Saturation field of competing exchange on a six-coordinated hexagonal net, J = (1, 1, −2)

Spins 1/2 sit on an infinite six-coordinated hexagonal net. Its 3D cell has six sites (A1 to A6), and A1(0,0,1) is A1 shifted by (0,0,1) cells. Each cell's 18 bonds form three symmetry classes:
class 1, J₁ = 1: A1–A1(0,0,1), A2–A2(0,0,1), A3–A3(0,0,1), A4–A4(0,0,1), A5–A5(0,0,1), A6–A6(0,0,1) (making chains)
class 2, J₂ = 1: A1–A3, A1–A3(0,0,1), A2–A5, A2–A5(0,0,−1), A4–A6(1,0,0), A4–A6(1,0,−1) (making chains)
class 3, J₃ = −2: A1–A2, A1–A4(0,0,1), A2–A4, A3–A5(0,−1,−1), A3–A6(0,−1,0), A5–A6 (making chains)
H = Σ J Sᵢ·Sⱼ − h Σ Sᶻᵢ counts each bond once, with ħ = 1. Bound h*, the least h at which the fully polarized state is a ground state.

Bounds are rounded outwards (lower ones down, upper ones up). Gaps come from the printed bounds.

Let p₁, p₂, p₃ average the singlet projector Π = 1/4 − S·S by class, and n average ν = 1/2 − Sᶻ. A cell's energy exceeds the polarized state's by −6p₁ − 6p₂ + 12p₃ + 6hn. Since 0 ≤ Πᵢⱼ ≤ νᵢ + νⱼ, and the antiferromagnetic couplings sum to 4 at A1, h* ≤ 4.

Give a magnon, or one flipped spin, the amplitudes u = 0, 1, 0, 1, 0, 0 on A1, A2, A3, A4, A5, A6, changing sign with each step along the third axis. A bond's Π is then (Δu)²/2, and by class Σ(Δu)² is 2 × 2² = 8, 4 × 1² = 4 and 2 × 1² = 2. So h* ≥ (8 + 4 − 2 × 2)/(2 × 2) = 2.

This optimized state lies below the polarized one for h under its entry, by interval arithmetic.
state | h* ≥
one magnon, with Bloch phases (0°, 0°, 120°) per cell | 2.532
A search for compact bound states of two, three or four magnons found none that beats one magnon.

Spread the coefficients of −6p₁ − 6p₂ + 12p₃ + 6hn over a cluster to make an operator W, perhaps with added terms whose weights cancel over equivalent places. If W ≥ 0, then summing its symmetry copies shows that no state lies below the polarized one, so h* ≤ h. Here are two of 24 clusters tried with tuned weights, each the best trade-off of bound and simplicity in its size range:
I, a triangle with four of its ten neighbours: A1, A3, A3(0,0,1), A5(0,−1,0), A6(0,−1,0), A5(0,−1,−1), A6(0,−1,1)
II, a square with five of its 13 neighbours: A1, A2, A2(0,0,1), A1(0,0,1), A4(0,0,1), A4, A4(0,0,2), A5, A3(0,0,1)
The table has the best h at which a search by Newton's method certified each, to 0.001, with the number of free weights in brackets.
cluster | sites | equal weights | tuned weights | added pair terms | added three-site terms | gap relative to 2.532 | seconds
I | 7 | 4.700 | 2.578 (6) | 2.552 (14) | 2.549 (32) | 0.67% | 3
II | 9 | 3.144 | 2.533 (8) | 2.533 (26) | 2.533 (93) | 0.039% | 2

At h = 2.54, number the sites of II from 1 to 9 and share out these weights evenly:
Π, class 1, total −6: −3.55 over 1–4, 2–3; −2.45 over 5–6, 5–7
Π, class 2, total −6: −3 over 1–9, 3–8; −3 over 2–8, 4–9
Π, class 3, total 12: 4.02 over 1–2, 3–4; 4.69 over 1–5, 3–5; 3.29 over 2–6, 4–7
ν, total 15.24: 3.96 over 1, 3; 4.09 over 2, 4; 1.29 over 5; 1.43 over 6, 7; 4.47 over 8, 9
With 1 to 6 flipped spins, W's lowest levels are 0.0040, 0.034, 0.0061, 0.61, 2.7, 4.7, and no other sector of flipped spins goes below the least of them. Interval Cholesky factorization proves W ≥ 0.0040 outside the polarized state, where it vanishes, so h* ≤ 2.54. The table's 2.533 comes from a separate certificate at that h, with the weights tuned to seven decimals.

The best upper bound is the table's entry for II with tuned weights, whose certificate isn't printed. So 2.532 ≤ h* ≤ 2.533. The two sides are only 0.001 apart.